Weighted clusters for the SU(3) Heisenberg model on the J₁–J₂ kagome lattice, J = (1, 0.3)

SU(3) spins, each with three colours, sit on the infinite J₁–J₂ kagome lattice. Its 2D cell has three sites (A1 to A3), and A2(1,−1) is A2 shifted by (1,−1) cells. Each cell's twelve bonds form two symmetry classes:
class 1, J₁ = 1: A1–A2, A1–A2(1,−1), A1–A3, A1–A3(0,−1), A2–A3, A2–A3(−1,0) (first neighbours, making a connected net)
class 2, J₂ = 0.3: A1–A2(1,0), A1–A2(0,−1), A1–A3(−1,0), A1–A3(1,−1), A2–A3(0,−1), A2–A3(−1,1) (second neighbours, making separate nets)
H = Σ J Pᵢⱼ counts each bond once. Pᵢⱼ swaps two sites' colours. Bound the ground-state energy per site, e.

Bounds are rounded outwards (lower ones down, upper ones up), and a tiny safety margin can shift even round values. Unless stated otherwise, gaps and percentages come from the printed numbers.

Let p₁, p₂ be the means of ⟨P⟩ over each class. Then e = 2p₁ + 0.6 p₂. The contents of Young diagrams with at most three rows show 4p₁ ≥ −2 on a four-arm star (A1, A2, A3, A3(0,−1), A2(1,−1)) and 4p₁ + 4p₂ ≥ −2 on an eight-arm star. Multiplying by 0.35 and 0.15 and summing gives e ≥ −1.0000.

Any state bounds e from above. These repeat a unit along the given cell vectors, perhaps with commuting or disjoint gates on top, so that interval arithmetic can evaluate them on the infinite lattice.
optimized unit | repeated by | e ≤
three unentangled spins | (1,0) (0,1) | 10⁻⁶
one 10-site and one 8-site cluster | (2,−2) (1,2) | −0.4427
one 10-site and one 8-site cluster joined by five 3-site gates | (2,−2) (1,2) | −0.5430

For Anderson's cluster bound, spread one cell's total couplings, 6 for p₁ and 1.8 for p₂, over the matching terms in a cluster, to make an operator W. Averaged over its symmetry copies, ⟨W⟩ = 3e in the ground state, so e ≥ λ/3 for its lowest eigenvalue λ. The weights can be tuned, and other terms added with weights that cancel over equivalent places, since neither changes that average. These are five of 38 clusters tried with tuned weights, each the best trade-off of bound and simplicity in its size range, except II, picked as a weaker contrast:
I, a class-1 bond with three of its eleven neighbours: A1, A2, A3, A3(−1,0), A3(0,−1)
II, a class-2 triangle with three of its 15 neighbours: A1, A2(1,0), A3(1,−1), A3, A1(1,0), A2(1,−1)
III, a triangle with four of its 13 neighbours: A1, A3, A2(1,0), A2, A1(0,1), A1(1,0), A2(1,−1)
IV, A1 with its eight neighbours: A1, A2, A3, A3(0,−1), A2(1,−1), A2(1,0), A2(0,−1), A3(−1,0), A3(1,−1)
V, A1 with its eight neighbours and two further sites: A1, A2, A3, A3(0,−1), A2(1,−1), A1(1,0), A1(−1,0), A2(1,0), A2(0,−1), A3(−1,0), A3(1,−1)

The table has certified lower bounds on e, with the number of free weights in brackets. The gap is from a row's best bound to the best trial state's energy, relative to 1.4097, that state's depth below the infinite-temperature energy 13/15.
cluster | sites | bonds by class | equal weights | tuned weights | added pair terms | added three-site terms | gap | seconds
I | 5 | 5+2 | −1.1468 | −1.0508 (2) | none free | none free | 36% | 0.1
II | 6 | 6+6 | −1.6001 | none free | none free | none free | 75% | <0.1
III | 7 | 8+5 | −1.0203 | −0.9102 (6) | −0.9102 (7) | −0.9040 (14) | 26% | 0.5
IV | 9 | 10+8 | −0.9918 | −0.8511 (4) | −0.8368 (5) | −0.8285 (10) | 20% | 1
V | 11 | 14+12 | −1.1002 | −0.8440 (6) | −0.8272 (9) | not run | 20% | 10
On V, tuned weights close 46% of the gap from −1.1002 and added pair terms 3.0%. The 5 sites of I beat the 6 of II by 0.5493.

Number the sites of V from 1 to 11. Each row's terms share its weight evenly.
for | terms | equal weight | mean in a ground state of that W | tuned weight
p₁ | 1–2, 1–3, 1–4, 1–5 | 12/7 | −0.409 | 3.38
p₁ | 2–3, 4–5 | 6/7 | −0.312 | 1.16
p₁ | 2–10, 3–8, 4–9, 5–11 | 12/7 | −0.535 | 1.33
p₁ | 6–8, 6–11, 7–9, 7–10 | 12/7 | −0.796 | 0.13
p₂ | 1–8, 1–9, 1–10, 1–11 | 0.6 | 0.109 | 1.35
p₂ | 2–4, 3–5 | 0.3 | 0.019 | 0.64
p₂ | 2–7, 3–6, 4–7, 5–6 | 0.6 | −0.048 | −0.16
p₂ | 8–11, 9–10 | 0.3 | −0.307 | −0.03
Equal weights let p₁ be −0.796 on 6–8 but −0.312 on the equivalent 2–3. Tuning gives these two terms the weights 0.033 and 0.58, and both means become −0.438 in a mixture of the tuned W's lowest states. For the Young diagrams [4,4,3], [5,5,1], [5,4,2], [6,4,1], [5,3,3], W's lowest levels are −2.5321, −2.5306, −2.5278, −2.5132, −2.4447, and no other sector goes below the least of them. With these rounded weights, interval Cholesky factorization proves W ≥ −2.5321, so e ≥ −0.8441. The table's −0.8440 comes from a separate certificate, with the weights tuned to seven decimals.

That optimum still tells apart operators that the lattice makes equivalent. Added terms equalize the sets (a), (b) and (c) in turn.
set | added terms | mean just before its turn | weight
(a) | P on 2–5, 3–4 | 0.819 | −0.2
(a) | P on 2–8, 3–10, 4–11, 5–9 | 0.904 | 0.2
(b) | P on 1–6, 1–7 | 0.643 | −0.42
(b) | P on 2–9, 3–11, 4–10, 5–8 | 0.727 | 0.42
(c) | P on 2–6, 3–7, 4–6, 5–7 | 0.011 | −0.22
(c) | P on 2–11, 3–9, 4–8, 5–10 | 0.131 | 0.22
The eight earlier weights are now 4.4, 0.67, 0.9, 0.03, 1.7, 0.28, −0.22, 0.04. With this rounding, W ≥ −2.4824, so e ≥ −0.8275, a gain of 0.0166. With unrounded weights, the three steps bring 67%, 7% and 26% of the gain. The table's −0.8272 comes from a separate certificate, with the weights tuned to seven decimals.

The best lower bound is the table's entry for V with added pair terms, whose certificate isn't printed. So −0.8272 ≤ e ≤ −0.5430, which is 0.5430 to 0.8272 below the unentangled state's 0.
uncertified mean | optimum of cluster V | best trial state | difference × coefficient in e
p₁ | −0.4395 | −0.3215 | 0.2360
p₂ | 0.0865 | 0.1665 | 0.0480
The last column adds up to 0.2840, which differs from cluster V's gap of 0.2842 owing to rounding.

Retuning cluster IV, without added terms, at other values of J₂ gives these bounds, beside its uncertified means:
J₂ | e ≥ | p₁ | p₂
−0.3 | −1.3468 | −0.45 | 0.75
−0.1 | −1.0882 | −0.49 | 0.54
0.1 | −0.9191 | −0.49 | 0.28
0.5 | −0.8528 | −0.41 | −0.04
0.7 | −0.8886 | −0.35 | −0.14
1.1 | −1.0545 | −0.21 | −0.29
Used as a trial state at another J₂, the original ground state has energy e + (2p₂)(J₂ − 0.3), which can't be below that row's bound. Since e ≤ −0.5430, J₂ = 1.1 gives p₂ ≥ (−1.0545 + 0.5430)/1.6 ≥ −0.320 and J₂ = −0.3 gives p₂ ≤ (−1.3468 + 0.5430)/(−1.2) ≤ 0.670.